The saturation field of the spin-1 Heisenberg comb with biquadratic exchange

Each cell n ∈ ℤ has spins aₙ and bₙ of length 1 (ħ = 1), and

H = H₀ − h Sᶻ_total, with H₀ = Σₙ [aₙ·aₙ₊₁ − 2 aₙ·bₙ − 0.5 (aₙ·aₙ₊₁)² + (aₙ·bₙ)²].

Bracket h_sat, the least h at which the polarized state is a ground state.

Bounds and percentage ranges are rounded outwards (lower ends down, upper ends up), but values after ≈ are rounded to the nearest. Excesses come from the printed numbers.

The polarized state has ⟨H₀⟩ = 2 × 1 − 2 × 1 − 0.5 × 1 = −0.5 per cell. A magnon (one spin lowered by a step) of momentum k costs an eigenvalue of h + T, where the Hermitian matrix T has

T_aa = 2 cos k, T_bb = 2, T_ab = −2.

With u = cos k, det(h + T) = h² + 2uh + 2h + 4u − 4. This is h(h + 4) at k = 0 and h² − 8 at k = π. Over all k, the largest root in h occurs at k = π. Below it a magnon lowers the energy, so h_sat ≥ h₁ = 2√2 ≈ 2.82843.

N magnons that change H₀ by E prove h_sat ≥ −E/N. A site named twice is lowered twice. Each row below limits the span from the first magnon to the last, in sites ordered a₁, b₁, a₂, …, which cramps the larger N.

N | greatest span | states | momentum | mean span | h_sat ≥ | above h₁?
2 | 48 | 98 | 0 | 3.9 | 2.8766 | yes
3 | 24 | 648 | π | 11.5 | 2.8541 | yes
4 | 12 | 860 | 0 | 8.2 | 2.7050 | no
5 | 8 | 756 | π | 6.3 | 2.2089 | no
6 | 6 | 432 | 0 | 5.0 | 1.6860 | no

The two magnons favour a₁a₂ (20%), a₁a₁ (20%) and a₁a₃ (13%), with the rest spread over other configurations.

From above, H is the sum of the translates of

K = a₁·a₂ − 2 a₁·b₁ − (1/2) (a₁·a₂)² + (a₁·b₁)² − h[(1/2) (aᶻ₁ + aᶻ₂) + bᶻ₁],

whose polarized state lies below all its states with 1, 2, 3 and 4 magnons beyond h ≈ 3.123, 3.540, 1.863 and 1.254 respectively (no larger number needs more than the highest of these), so h_sat ≤ 3.540. Longer runs of sites, and added terms that cancel between translates, give these upper bounds:

best cluster tried of each length | equal shares | best terms added | excess over 2.8766 | time
a₁b₁a₂ | 3.540 | 3.031 | 5.4% | 0.06 s
a₁…b₂ | 3.026 | 3.026 | 5.2% | 0.08 s
a₁…a₃ | 3.410 | 2.974 | 3.4% | 0.2 s
a₁…b₃ | 3.530 | 2.971 | 3.3% | 1 s

So 2.8766 ≤ h_sat ≤ 2.971, which exceeds h₁ by 1.7 to 5.1%. The lower bound comes from the row with N = 2 and greatest span 48, and the upper from the row a₁…b₃, by separate certificates that are not printed.

With coupling g on (aₙ·bₙ)², and 2, 3 and 4 magnons kept within spans of only 32, 16 and 10 sites, which can understate or hide their binding:

g | h₁ | reached at | from 2 to 4 magnons | best upper bound on a₁…b₃
0.25 | 2√2 ≈ 2.8284 | k = π | 2.8982 (N = 2) | 3.0067
0.5 | 2√2 ≈ 2.8284 | k = π | 2.8897 (N = 2) | 2.9931
1.5 | 2√2 ≈ 2.8284 | k = π | 2.8671 (N = 2) | 2.9536
2 | 2√2 ≈ 2.8284 | k = π | 2.8600 (N = 2) | 2.9398
3 | 2√2 ≈ 2.8284 | k = π | 2.8503 (N = 2) | 2.9193